Periodic minorants for the fluxonium potential 4φ² + 16 cos φ + 8 cos 2φ

A Josephson junction shunted by an inductor, at half a flux quantum, has H = 4n² + V in units of its charging energy, with V = 4φ² + 16 cos φ + 8 cos 2φ. Here n = −i d/dφ, and φ runs over the whole line. Bound the two lowest levels, E₀ and E₁.

Bounds, including those on π² and E₁ − E₀, are rounded outwards (lower ones down, upper ones up). Gaps come from the printed numbers.

Replacing the cosines by −24 leaves an oscillator of frequency 8, so E₀ ≥ −20.00 and E₁ ≥ −12.00. To do better, take a whole number M, put z = cos(φ/M), and keep the first J of the positive terms in φ² = M²[2(1 − z) + (1/3)(1 − z)² + (4/45)(1 − z)³ + …], for |φ| ≤ πM. Neumann cuts at ±πM only lower the levels, so in each parity the lesser of the inner level and the least V outside is a lower bound. With M = 2, V > 132.8 outside, as π² > 9.8, and J = 1 gives V ≥ 64z⁴ − 32z² − 32z + 24 inside. The inner problem's lowest even and odd states ψ have the sign of a factor G, so μₜ = ∫zᵗGψ dφ are moments of a positive measure (Handy and Bessis). Write (H − E)Gh(z) = GR, with primes for d/dz. Then ∫GRψ dφ = 0 is their recursion.
For E₀, with G = 1 and μ₀ = 1:
  R = (z² − 1)h″ + zh′ + (64z⁴ − 32z² − 32z + 24 − E)h
  64μₜ₊₄ − 32μₜ₊₂ − 32μₜ₊₁ + [(t² + 24) − E]μₜ − t(t − 1)μₜ₋₂ = 0
  μ₄ = (−24 + E + 32μ₁ + 32μ₂)/64
  μ₅ = (−25μ₁ + Eμ₁ + 32μ₂ + 32μ₃)/64
  μ₆ = (−20 + E + 32μ₁ − 24μ₂ + 2Eμ₂ + 64μ₃)/128
At E = 8.4,
  h = z⁸ + 10z⁷ − 7z⁶ − 15z⁵ + 4z⁴ + 2z³ + 3.7z² + 1.3z + 0.6
  h′ = 8z⁷ + 70z⁶ − 42z⁵ − 75z⁴ + 16z³ + 6z² + 7.4z + 1.3
  h″ = 56z⁶ + 420z⁵ − 210z⁴ − 300z³ + 48z² + 12z + 7.4
  R = 64z¹² + 640z¹¹ − 480z¹⁰ − 1312z⁹ + 239.6z⁸ + 1478z⁷ + 171.6z⁶ − 1137.8z⁵ + 192.4z⁴ + 189.2z³ − 36.28z² − 9.62z + 1.96
R is positive for −1 < z < 1, with minimum 0.0087 at z ≈ 0.238. As h > 0 too, the local energy E + R/h exceeds E, and E₀ > 8.4 (Barta).
For E₁, with G = sin(φ/4) and μ₀ = 1:
  R = (z² − 1)h″ + (2z + 1)h′ + (64z⁴ − 32z² − 32z + 24.25 − E)h
  64μₜ₊₄ − 32μₜ₊₂ − 32μₜ₊₁ + [0.25(4t² + 4t + 97) − E]μₜ + tμₜ₋₁ − t(t − 1)μₜ₋₂ = 0
  μ₄ = (−97 + 4E + 128μ₁ + 128μ₂)/256
  μ₅ = (−4 − 105μ₁ + 4Eμ₁ + 128μ₂ + 128μ₃)/256
  μ₆ = (−81 + 4E + 112μ₁ − 114μ₂ + 8Eμ₂ + 256μ₃)/512
At E = 8.9,
  h = z⁸ − 0.7z⁷ − 1.2z⁶ + 0.1z⁵ + 0.3z⁴ + 0.22z³ + 0.32z² + 0.124z + 0.037
  h′ = 8z⁷ − 4.9z⁶ − 7.2z⁵ + 0.5z⁴ + 1.2z³ + 0.66z² + 0.64z + 0.124
  h″ = 56z⁶ − 29.4z⁵ − 36z⁴ + 2z³ + 3.6z² + 1.32z + 0.64
  R = 64z¹² − 44.8z¹¹ − 108.8z¹⁰ − 3.2z⁹ + 167.35z⁸ + 7.335z⁷ − 122.04z⁶ + 18.031z⁵ + 32.193z⁴ − 8.991z³ − 1.26z² + 0.2874z + 0.05195
R is positive for −1 < z < 1, with minimum 0.0026 at z ≈ 0.688. Also h > 0, so E₁ > 8.9.

The table has the best bounds found for other M and J too, each with an exactly checked h. Diagonalization guides the choice of M, E and the highest moment, and the times leave out the lower orders run first. The gap is from E₀'s lower bound to its best upper bound, which is given below, relative to E₁ − E₀ ≈ 0.381.

M | J | highest moment in either parity | E₀ ≥ | E₁ ≥ | gap | seconds
2 | 1 | 16 | 8.76 | 9.0 | 2.5 | 0.3
2 | 2 | 20 | 9.58 | 9.95 | 0.37 | 0.4
3 | 1 | 24 | 9.31 | 9.65 | 1.1 | 0.6
3 | 3 | 32 | 9.7173 | 10.0979 | 0.0070 | 1
4 | 4 | 40 | 9.719916 | 10.100842 | 9.5×10⁻⁵ | 3
5 | 8 | 48 | 9.71995183 | 10.10088165 | 9.7×10⁻⁷ | 6

For M = 3 and J = 3 the potential is 256z⁶ − 384z⁴ + 60.8z³ + 165.6z² − 153.6z + 79.2. Moments up to z⁸, z¹², z¹⁶, z²⁰, z²⁴ and z³² give E₀ ≥ 2.2, 7.8, 9.50, 9.707, 9.7163 and 9.7173.

From above, a Gaussian of variance v, and φ times it, have the energies
  1/v + 4v + 16 exp(−0.5v) + 8 exp(−2v)
  3/v + 12v + 16(1 − v) exp(−0.5v) + 8(1 − 4v) exp(−2v)

oscillator states of each parity | v | E₀ ≤ | E₁ ≤
1 | 1 | 15.79 | 11.76
4 | 0.5 | 9.736 | 10.127
12 | 0.3 | 9.71995220 | 10.10088180
45 | 0.2 | 9.71995220 | 10.10088180

So the best bounds put the transition energy E₁ − E₀ in [0.38092945, 0.38092997].